A particle in a convex pentagon

The vertices are A(0, 0), B(2, 0), C(2, 2), D(1, 2) and E(0, 1). Bound the lowest eigenvalue λ of the continuum −∇² with hard walls.

Bounds are rounded outwards (lower ones down, upper ones up), and mean energies are rounded up. Gaps and errors come from the printed bounds.

Each side has a linear function d that vanishes on it, and a point's distance from it is d/|∇d|.

side | function | length | value at (1, 1) | length/distance
AB | d₁ = y | 2 | 1 | 2
BC | d₂ = 2 − x | 2 | 1 | 2
CD | d₃ = 2 − y | 1 | 1 | 1
DE | d₄ = x + 1 − y | √2 | 1 | 2
EA | d₅ = x | 1 | 1 | 1

The area is S = 3.5, the perimeter P = 7.4142, and the last column adds up to Q = 8.0000. As d₁ + d₂ + d₄ = 3, the inradius is R ≤ 3/(1 + 1 + √2) ≤ 0.8787. With j = 2.4048255… the first zero of J₀, the classical inequalities for convex regions give:

name | inequality | bound
Hersch | λ ≥ (π/2R)² | 3.195
Makai | λ ≥ (πP/4S)² | 2.768
Faber–Krahn | λ ≥ πj²/S | 5.190
Pólya–Szegő | λ ≤ j²Q/2S | 6.610
Pólya | λ ≤ (πP/2S)² | 11.08

Next, |∇ψ|² = (∂yψ)² + (∂xψ)². The longest chords in these directions are 2×(0, 1) (between D and (1, 0)) and 2×(1, 0) (between E and (2, 1)). On a chord t×v, the squared derivative along v costs at least π²/t², so λ ≥ π²(1/4 + 1/4) ≥ 4.934.

Barta's bound is the infimum of −∇²φ/φ for a positive φ. With φ = d₁ d₂ d₃^0.6 d₄^0.5 d₅^0.6 that ratio is

0.24/d₃² + 0.5/d₄² + 0.24/d₅² + 1.2/(d₁d₃) + 1/(d₁d₄) + 1/(d₂d₄) + 1.2/(d₂d₅) − 0.6/(d₃d₄) − 0.6/(d₄d₅).

Exact Bernstein coefficients on 15 triangles show it to be at least 4.1. At (1.1, 0.9), where d = (0.9, 0.9, 1.1, 1.2, 1.1), it is 4.111. This bound is below Faber–Krahn's.

Crouzeix–Raviart elements prove λ₂ ≥ 12.6, so Temple's bound is mean − variance/(12.6 − mean). The trial states are d₁d₂d₃d₄d₅ times a polynomial. The mean energy and variance below belong to the polynomial that is best for Temple, and Rayleigh's upper bound has its own.

degree | terms | mean | variance | Temple | Rayleigh | gap/Rayleigh | time
0 | 1 | 6.729 | 20.29 | 3.273 | 6.729 | 51% | 6 ms
1 | 3 | 5.964 | 7.23 | 4.874 | 5.935 | 18% | 7 ms
2 | 6 | 5.997 | 5.54 | 5.157 | 5.814 | 11% | 9 ms
4 | 15 | 5.989 | 3.96 | 5.389 | 5.775 | 6.7% | 20 ms
6 | 28 | 5.904 | 2.833 | 5.480 | 5.766 | 5.0% | 30 ms
8 | 45 | 5.856 | 2.16 | 5.535 | 5.7630 | 4.0% | 40 ms

Lehmann–Goerisch with 296 quintic finite-element functions gives 5.761066 ≤ λ ≤ 5.761077. Measured from the latter, Temple's error at degree 8 is about 120 times Rayleigh's. At E, with 135.0°, ψ grows as r^1.33, but these polynomials as r².